Bounds on the magnetization of the extended Hubbard model on the zigzag ladder at n = 7/5

Spin-½ electrons move on an infinite one-dimensional lattice. The bonds are of two types:
  α (first neighbours): j–(j+1), with t = 1, V = 1.5
  β (second neighbours): j–(j+2), with t = 0.3, V = 0.45
Each site has four bonds.

  H = Σ_bonds [−t T_ij + V n_i n_j] + Σ_sites U d_i,

with T_ij = Σ_σ (c†_iσ c_jσ + h.c.), n_i = n_i↑ + n_i↓ and d_i = n_i↑ n_i↓. Here U = 2. There are n = 7/5 electrons per site. Let m be twice the total Sᶻ per site, and e(m) the lowest energy per site at that m. How large can m be in a ground state, with and without a field term −b m?

Bounds are rounded outwards (lower ones down, upper ones up), and the lines' intercepts down. Percentages come from the printed numbers, and the percentage of saturation is rounded up.

Lower bounds come from Anderson's argument. In a symmetry-averaged state equivalent terms have equal means, so one cell of H − μ Σ n_i − 2bSᶻ has the same mean as any cluster operator h with the same total coefficient for each type of term. That mean is at least the lowest level of h over all particle numbers. The coefficients are optimized on the sites 0 1 2 3, and then on 0 1 2 3 4 5 6, there with T_ij and S_i·S_j allowed on further pairs (S_i the spin at i), in 4 s a point. Upper bounds are from matrix-product states of bond dimension up to 56. The gap between the two is given relative to the energy 0.9524 that the lowest trial state gains over uncorrelated sites, filled at random so as to minimize just the on-site terms. These have energy 4.6220.

At m = 1/15, with sites numbered from 1 as listed, the coefficients on four sites, at μ = 8.71 and b = 0.01, round to
  h = −0.56(T_12 + T_34)/2 − 0.44 T_23 − 0.3(T_13 + T_24)/2 + 0.49(d_1 + d_4)/2 + 1.51(d_2 + d_3)/2 + 0.63(n_1 n_2 + n_3 n_4)/2 + 0.87 n_2 n_3 + 0.45(n_1 n_3 + n_2 n_4)/2 − 2.27(n_1 + n_4)/2 − 6.44(n_2 + n_3)/2 − 0.02(Sᶻ_1 + Sᶻ_4)/2.
With 0, 1, 2, … electrons the lowest levels are about 0.00, −3.73, −6.69, −7.88, −8.46, −8.579, −8.582, −8.44, −7.62. The proved minimum gives e ≥ −8.5818 + 8.71 × 1.4 + 0.01 × 1/15 ≥ 3.6128. A separate certificate, not shown, has less rounded coefficients, and its own minimum over all particle numbers gives 3.6155.

At m = 7/15, the coefficients on four sites, at μ = 7.94 and b = 0.38, round to
  h = −0.48(T_12 + T_34)/2 − 0.52 T_23 − 0.3(T_13 + T_24)/2 + 0.39(d_1 + d_4)/2 + 1.61(d_2 + d_3)/2 + 0.98(n_1 n_2 + n_3 n_4)/2 + 0.52 n_2 n_3 + 0.45(n_1 n_3 + n_2 n_4)/2 − 2.47(n_1 + n_4)/2 − 5.47(n_2 + n_3)/2 − 0.32(Sᶻ_1 + Sᶻ_4)/2 − 0.44(Sᶻ_2 + Sᶻ_3)/2.
The levels are about 0.00, −3.44, −6.03, −7.21, −7.599, −7.626, −7.627, −7.26, −6.08. The proved minimum gives e ≥ −7.6275 + 7.94 × 1.4 + 0.38 × 7/15 ≥ 3.6658. A separate certificate with less rounded coefficients gives 3.6664.

The table's other lower bounds, including all those on 7 sites, come from separate certificates that are not shown. Unless stated otherwise, what follows uses the better lower bound in each row. Full polarization is m = 3/5. Each certificate holds at every m, as a line of slope b below e(m).
m | lower bound, 4 sites | lower bound, 7 sites | upper bound | gap | the better bound's line
0 | 3.6154 | 3.6479 | 3.6696 | 2.3% | 3.6479
1/15 | 3.6155 | 3.6497 | 3.6719 | 2.3% | 3.6461 + 0.054m
1/5 | 3.6173 | 3.6626 | 3.6870 | 2.6% | 3.6372 + 0.127m
1/3 | 3.6280 | 3.6860 | 3.7147 | 3.0% | 3.6113 + 0.224m
2/5 | 3.6438 | 3.7022 | 3.7329 | 3.2% | 3.5986 + 0.259m
7/15 | 3.6664 | 3.7210 | 3.7541 | 3.5% | 3.5754 + 0.312m
3/5 | 3.7295 | 3.7763 | 3.8085 | 3.4% | –
At full polarization any large enough b will do, so no line is listed.

Without a field, no line may lie above a trial energy at the ground state's m. Here the state with m = 0 reaches 3.6696, so m ≤ (3.6696 − 3.6372)/0.127 ≤ 0.26. That is 44% of saturation at most. By convexity and spin reversal e(0) is the minimum, so full polarization costs at least 3.7763 − 3.6696 = 0.1067 and at most 3.8085 − 3.6479 = 0.1606 per site. To beat the state with m = 1/3, saturation needs b ≥ (3.7763 − 3.7147)/(4/15) ≥ 0.231.

In a field, m minimizes e − bm. A line a + sm and a trial value Φ of e − bm then require a + (s − b)m ≤ Φ.
  At b = 0.06 the state with m = 1/15 reaches 3.6679, so m ≤ (3.6679 − 3.6113)/(0.224 − 0.06) ≤ 0.35.
  At b = 0.12 the state with m = 1/5 reaches 3.6630, so m ≤ (3.6630 − 3.5754)/(0.312 − 0.12) ≤ 0.46.
  At b = 0.18 the state with m = 1/5 reaches 3.6510, so m ≤ (3.6510 − 3.5754)/(0.312 − 0.18) ≤ 0.58.
  At b = 0.24 the state with m = 1/3 reaches 3.6347, so m ≥ (3.6347 − 3.6461)/(0.054 − 0.24) ≥ 0.06.

Convexity also brackets the field that holds a given m between chords (lower limits under 0.01 are left out):
  m = 1/15: b ≤ (3.7147 − 3.6497)/(4/15) ≤ 0.25
  m = 1/5: b ≤ (3.7541 − 3.6626)/(4/15) ≤ 0.35
  m = 1/3: b ≥ (3.6860 − 3.6719)/(4/15) ≥ 0.05 and b ≤ (3.8085 − 3.6860)/(4/15) ≤ 0.46
  m = 2/5: b ≥ (3.7022 − 3.6719)/(1/3) ≥ 0.09 and b ≤ (3.8085 − 3.7022)/0.2 ≤ 0.54
  m = 7/15: b ≥ (3.7210 − 3.6870)/(4/15) ≥ 0.12 and b ≤ (3.8085 − 3.7210)/(2/15) ≤ 0.66